Moment hierarchy for the mixed-spin (1/2, 1) Heisenberg model on a planar tiling (4³; 4¹²), J = (1, 1)

Spins 1/2 (A and C sites) and 1 (B sites) sit on an infinite planar tiling with the polygons (4³; 4¹²) around its vertices. Its 2D cell has nine sites (A, B1 to B6, C1, C2), and B1(1,0) is B1 shifted by (1,0) cells. Each cell's 18 bonds form two symmetry classes:
class 1, J₁ = 1: A–B1, A–B1(1,0), A–B2, A–B2(−1,0), A–B3, A–B3(0,1), A–B4, A–B4(−1,1), A–B5, A–B5(1,−1), A–B6, A–B6(0,1) (making a connected net)
class 2, J₂ = 1: B1–C1, B2–C2(0,1), B3–C2, B4–C2, B5–C1(0,1), B6–C1 (making three-arm stars)
H = Σ J Sᵢ·Sⱼ counts each bond once, with ħ = 1. Bound the ground-state energy per site, e.

Bounds and proved ranges are rounded outwards (lower ends down, upper ends up). Gaps and percentages come from the printed numbers.

Let c₁, c₂ be the means of ⟨S·S⟩ over each class. Then e = (4/3)c₁ + (2/3)c₂. Squares give a first bound. Their four-spin terms cancel by S×S = iS, and an unbonded pair is given its extreme S·S.
Let S be A's spin, and L₁ the sum over B1, B1(1,0), B2, B2(−1,0), B3, B3(0,1), B4, B4(−1,1), B5, B5(1,−1), B6, B6(0,1). For U = −13S − 0.5 L₁ + iS×L₁ and V = 6.5 + S·L₁,
  0 ≤ U†·U + V² = 169 + 50S·L₁ + L₁².
On average S·L₁ = 12c₁ and L₁² ≤ 156, so 600c₁ ≥ −325.
Let S be C1's spin, and L₂ the sum over B1, B5(0,−1), B6. For U = −4S − 0.5 L₂ + iS×L₂ and V = 2 + S·L₂,
  0 ≤ U†·U + V² = 16 + 14S·L₂ + L₂².
On average S·L₂ = 3c₂ and L₂² ≤ 12, so 42c₂ ≥ −28.
Multiplying by 0.002222 and 1/63 and adding gives e ≥ −1.1666 + R, with the remainder R = 0.00014 c₁ (rounded away from zero). Since c₁ ≥ −1, R ≥ −0.00014. So e ≥ −1.1668.

Any state bounds e from above. These repeat a unit along the given cell vectors, perhaps with commuting or disjoint gates on top, so that interval arithmetic can evaluate them on the infinite lattice.
optimized unit | repeated by | e ≤
nine unentangled spins | (1,0) (0,1) | −1 + 10⁻⁶
nine spins with 18 commuting gates exp(−iθSᶻSᶻ), one a bond, in local axes | (1,0) (0,1) | −1.1344
two 11-site, one 4-site and one 1-site cluster | (1,0) (1,−3) | −1.1005
one 9-site cluster joined by two 3-site gates | (1,0) (0,1) | −1.1238

The matrix ⟨P†Q⟩ over any list of operators is positive semidefinite in every state. A ground state averaged over symmetries keeps its energy, so entries can be equated under translations and 12 point operations, and many vanish or coincide by spin symmetries and time reversal. Optimizing over the remaining entries, or moments, is a semidefinite program, whose dual certificate is verified in interval arithmetic. Lists are centred on A, B1 and C1, with 1 included, and reach is the sum of an operator's sites' distances from the centre, in bonds. For example, with A, B1, B2 as sites 0 to 2, the matrix's real part, summed over components, includes
P \ Q | S₀ | S₁ | S₂ | iS₀×S₁ | iS₀×S₂
S₀ | 3/4 | c₁ | c₁ | −c₁ | −c₁
S₁ | c₁ | 2 | ⟨S₁·S₂⟩ | c₁ | 0
S₂ | c₁ | ⟨S₁·S₂⟩ | 2 | 0 | c₁
iS₀×S₁ | −c₁ | c₁ | 0 | 1 − (1/2)c₁ | (1/2)⟨S₁·S₂⟩
iS₀×S₂ | −c₁ | 0 | c₁ | (1/2)⟨S₁·S₂⟩ | 1 − (1/2)c₁

rung | operators added (how many at each centre) | moments | e ≥ | relative gap to −1.1344 | uncertified c₁, c₂ | seconds
1 | Sᵢ to reach 1 (13+4+4) | 13 | −2.4495 | 116% | −1.22, −1.22 | <0.1
2 | Sᵢ to reach 4 (103+102+55) | 191 | −2.4495 | 116% | −1.22, −1.22 | 0.2
3 | Sᵢ·Sⱼ on bonds to reach 1 (12+3+3) | 193 | −1.5013 | 32% | −0.73, −0.80 | 0.2
4 | Sᵢ×Sⱼ on bonds to reach 3 (36+27+9) | 351 | −1.2599 | 11% | −0.59, −0.70 | 0.6
5 | rank-2 SᵢSⱼ on bonds to reach 1 (12+3+3) | 351 | −1.2599 | 11% | −0.59, −0.70 | 0.6
6 | products of spins two steps apart to reach 2 (234+72+18) | 1383 | −1.1475 | 1.2% | −0.53, −0.66 | 3
7 | three-spin products to reach 2 (264+12+12) | 2820 | −1.1471 | 1.1% | −0.53, −0.66 | 19
Rank 2 is the symmetric traceless part of the tensor product, and pairs two steps apart get all three products. Three-spin products live on connected triples, as Sᵢ(Sⱼ·Sₖ) and Sᵢ·(Sⱼ×Sₖ). The levels of a three-arm star require 3c₂ ≥ −2, but rungs 1, 2, 3, 4 and 5 have −3.66, −3.66, −2.40, −2.10 and −2.10. Rung 6 has −1.98.

Starting from rung 6's −1.1475, each group of operators is either dropped or extended by one shell, and the extensions' gains were used to choose rung 7:
operators | e ≥ if dropped | next reach (how many) | moments | e ≥ if extended
Sᵢ | −1.2338 | 5 (187+138+121) | 1488 | −1.1474
Sᵢ·Sⱼ on bonds | −1.1489 | 3 (36+27+9) | 1654 | −1.1474
Sᵢ×Sⱼ on bonds | −1.1533 | 5 (102+66+39) | 2602 | −1.1475
rank-2 SᵢSⱼ on bonds | −1.1475 | 3 (36+27+9) | 1654 | −1.1475
products of spins two steps apart | −1.2599 | not run | – | –
three-spin products | absent | 2 (264+12+12) | 2820 | −1.1471
Dropping products of spins two steps apart costs most, 0.1124 or 858% of that rung's gap. Of the extensions that were run, that of three-spin products gains most, 0.0004 or 3.1% of that rung's gap. Adding Sᵢ·Sⱼ on bonds gained 0.9482 at first, but only 0.0014 of that is lost by dropping them now.

Rung 7 raises the −1.1668 worked out above to −1.1471, with a separate certificate that isn't printed. So −1.1471 ≤ e ≤ −1.1344, which is 0.1344 to 0.1471 below the unentangled state's −1. Quantum Monte Carlo on 900 sites at temperature 1/20 gives an uncertified −1.1428 ± 0.0002, 34% of the way from the lower bound to the upper. Minimizing and maximizing a mean under rung 6 and e ≤ −1.1344 bounds it too.
symmetry-averaged mean | rung 7, uncertified | best trial state | proved range
c₁ | −0.529 | −0.525 | −0.537 to −0.517
c₂ | −0.662 | −0.651 | −0.667 to −0.628
S·S on A–C1 (2 steps) | 0.206 | not run | 0.164 to 0.233
S·S on A–A(1,0) (2 steps) | 0.221 | not run | 0.174 to 0.247
S·S on A–B1(0,1) (3 steps) | −0.456 | not run | −0.528 to −0.361
S·S on A–B3(1,0) (3 steps) | −0.450 | not run | −0.533 to −0.343
S·S on A–C2(1,0) (4 steps) | 0.187 | not run | not run

At other values of J₂, rung 6 and a state with commuting gates, its repeating unit and angles chosen afresh for each row, give these bounds, beside the rung's uncertified means:
J₂ | e ≥ | e ≤ | relative gap | c₁ | c₂ | S·S on A–C1
0.25 | −0.8201 | −0.8148 | 0.65% | −0.54 | −0.63 | 0.23
0.5 | −0.9278 | −0.9191 | 0.95% | −0.53 | −0.65 | 0.22
0.75 | −1.0373 | −1.0262 | 1.1% | −0.53 | −0.66 | 0.21
1.25 | −1.2580 | −1.2432 | 1.2% | −0.53 | −0.66 | 0.20
1.5 | −1.3686 | −1.3523 | 1.2% | −0.53 | −0.66 | 0.20
2 | −1.5902 | −1.5713 | 1.2% | −0.53 | −0.67 | 0.20